Weighted clusters for the spin-1 Heisenberg model on a bond-depleted body-centred cubic lattice, J = (1, 0.5, −0.6)

Spins 1 sit on an infinite body-centred cubic lattice with 1/4 of its bonds removed. Its 3D cell has two sites (A1, A2), and A2(1,0,−1) is A2 shifted by (1,0,−1) cells. Each cell's six bonds form three symmetry classes:
class 1, J₁ = 1: A1–A2, A1–A2(1,0,−1) (making chains)
class 2, J₂ = 0.5: A1–A2(0,−1,0), A1–A2(1,−1,−1) (making chains)
class 3, J₃ = −0.6: A1–A2(1,0,0), A1–A2(0,0,−1) (making chains)
H = Σ J Sᵢ·Sⱼ counts each bond once, with ħ = 1. Bound the ground-state energy per site, e.

Bounds are rounded outwards (lower ones down, upper ones up), and a tiny safety margin can shift even round values. Gaps and percentages come from the printed numbers.

Let c₁, c₂, c₃ be the means of ⟨S·S⟩ over each class. Then e = c₁ + 0.5 c₂ − 0.6 c₃. Adding angular momenta shows −c₃ ≥ −1 on a bond and 2c₁ + c₂ ≥ −4 on a three-arm star (A1, A2, A2(0,−1,0), A2(1,0,−1)). Multiplying by 0.6 and 0.5 and summing gives e ≥ −2.6000.

Any state bounds e from above. These repeat a unit along the given cell vectors, perhaps with commuting or disjoint gates on top, so that interval arithmetic can evaluate them on the infinite lattice.
optimized unit | repeated by | e ≤
four unentangled spins | (1,0,1) (1,0,−1) (0,1,0) | −2.1 + 10⁻⁶
four spins with 12 commuting gates exp(−iθSᶻSᶻ), one a bond, in local axes | (1,0,1) (1,0,−1) (0,1,0) | −2.2602
two 8-site clusters | (2,1,0) (1,−1,1) (0,1,2) | −2.2148
two 8-site clusters joined by four 3-site and one 2-site gate | (2,1,0) (1,−1,1) (0,1,2) | −2.2553

For Anderson's cluster bound, spread one cell's total couplings, 2 for c₁, 1 for c₂ and −1.2 for c₃, over the matching terms in a cluster, to make an operator W. Averaged over its symmetry copies, ⟨W⟩ = 2e in the ground state, so e ≥ λ/2 for its lowest eigenvalue λ. The weights can be tuned, and other terms added with weights that cancel over equivalent places, since neither changes that average. These are five of 38 clusters tried with tuned weights, each the best trade-off of bound and simplicity in its size range, except IV, picked as a weaker contrast:
I, A1 with five of its six neighbours: A1, A2(0,−1,0), A2, A2(1,0,0), A2(0,0,−1), A2(1,0,−1)
II, A1 with its six neighbours: A1, A2(0,−1,0), A2(1,−1,−1), A2, A2(1,0,−1), A2(1,0,0), A2(0,0,−1)
III, a class-3 bond with six of its ten neighbours: A1, A2(1,0,0), A1(0,0,1), A2, A1(1,0,0), A2(1,0,−1), A1(0,1,1), A1(1,1,0)
IV, a class-3 bond with four of its ten neighbours and two further sites: A1, A2(1,0,0), A2(0,−1,0), A1(1,1,0), A1(0,1,1), A2(1,−1,−1), A1(0,−1,0), A2(1,1,0)
V, a class-3 bond with eight of its ten neighbours: A1, A2(1,0,0), A2, A1(1,0,0), A1(0,0,1), A2(1,0,−1), A2(0,−1,0), A1(1,1,0), A1(0,1,1), A2(1,−1,−1)

The table has certified lower bounds on e, with the number of free weights in brackets. The gap is from a row's best bound to the best trial state's energy, relative to that energy's magnitude, 2.2602.
cluster | sites | bonds by class | equal weights | tuned weights | added pair terms | added four-site terms | gap | seconds
I | 6 | 2+1+2 | −2.6001 | −2.6001 (1) | −2.6001 (4) | −2.6001 (7) | 15% | 0.2
II | 7 | 2+2+2 | −2.5036 | none free | −2.5036 (2) | none free | 11% | 0.1
III | 8 | 4+2+3 | −2.4790 | −2.4267 (2) | −2.4136 (10) | −2.4136 (18) | 6.8% | 1
IV | 8 | 4+4+1 | −2.7111 | none free | none free | none free | 20% | 0.1
V | 10 | 4+4+3 | −2.4198 | −2.3845 (1) | −2.3844 (4) | not run | 5.5% | 11
On V, tuned weights close 22% of the gap from −2.4198 and added pair terms 0.063%. The 7 sites of II beat the 8 of IV by 0.2075.

Number the sites of V from 1 to 10. Each row's terms share its weight evenly.
for | terms | equal weight | mean in a ground state of that W | tuned weight
c₁ | 1–3, 1–6, 2–4, 2–5 | 2 | −1.320 | 2
c₂ | 1–7, 1–10, 2–8, 2–9 | 1 | −1.101 | 1
c₃ | 1–2 | −0.4 | 0.853 | −1.587
c₃ | 3–5, 4–6 | −0.8 | 0.946 | 0.387
Equal weights let c₃ be 0.853 on 1–2 but 0.946 on the equivalent 3–5. Tuning gives these two terms the weights −1.6 and 0.19, and both means become 0.928 in a mixture of the tuned W's lowest states. For total Sᶻ = 3, 4, 5, 6, 7, W's lowest levels are −4.7693, −4.7693, −4.7693, −4.7689, −3.4160, and no other sector goes below the least of them. With these rounded weights, interval Cholesky factorization proves W ≥ −4.7693, so e ≥ −2.3847. The table's −2.3845 comes from a separate certificate, with the weights tuned to seven decimals.

The best lower bound is the table's entry for V with added pair terms, whose certificate isn't printed. So −2.3844 ≤ e ≤ −2.2602, which is 0.1602 to 0.2844 below the unentangled state's −2.1. Quantum Monte Carlo on 1024 sites at temperature 1/20 gives an uncertified −2.2862 ± 0.0004, 79% of the way from the lower bound to the upper.
uncertified mean | optimum of cluster V | best trial state | difference × coefficient in e
c₁ | −1.2923 | −1.1872 | 0.1051
c₂ | −1.0702 | −1.0408 | 0.0147
c₃ | 0.9282 | 0.9213 | 0.0041
The last column adds up to 0.1239, which differs from cluster V's gap of 0.1242 owing to rounding.

Retuning cluster III, without added terms, at other values of J₃ gives these bounds, beside its uncertified means:
J₃ | e ≥ | c₁ | c₂ | c₃
−1.2 | −3.0017 | −1.24 | −1.18 | 0.97
−1 | −2.8079 | −1.25 | −1.18 | 0.96
−0.8 | −2.6159 | −1.26 | −1.18 | 0.95
−0.4 | −2.2420 | −1.30 | −1.16 | 0.91
−0.2 | −2.0664 | −1.33 | −1.14 | 0.84
0.2 | −2.0834 | −1.34 | −1.08 | −1.04
Used as a trial state at another J₃, the original ground state has energy e + (c₃)(J₃ + 0.6), which can't be below that row's bound. Since e ≤ −2.2602, J₃ = −0.2 gives c₃ ≥ (−2.0664 + 2.2602)/0.4 ≥ 0.484.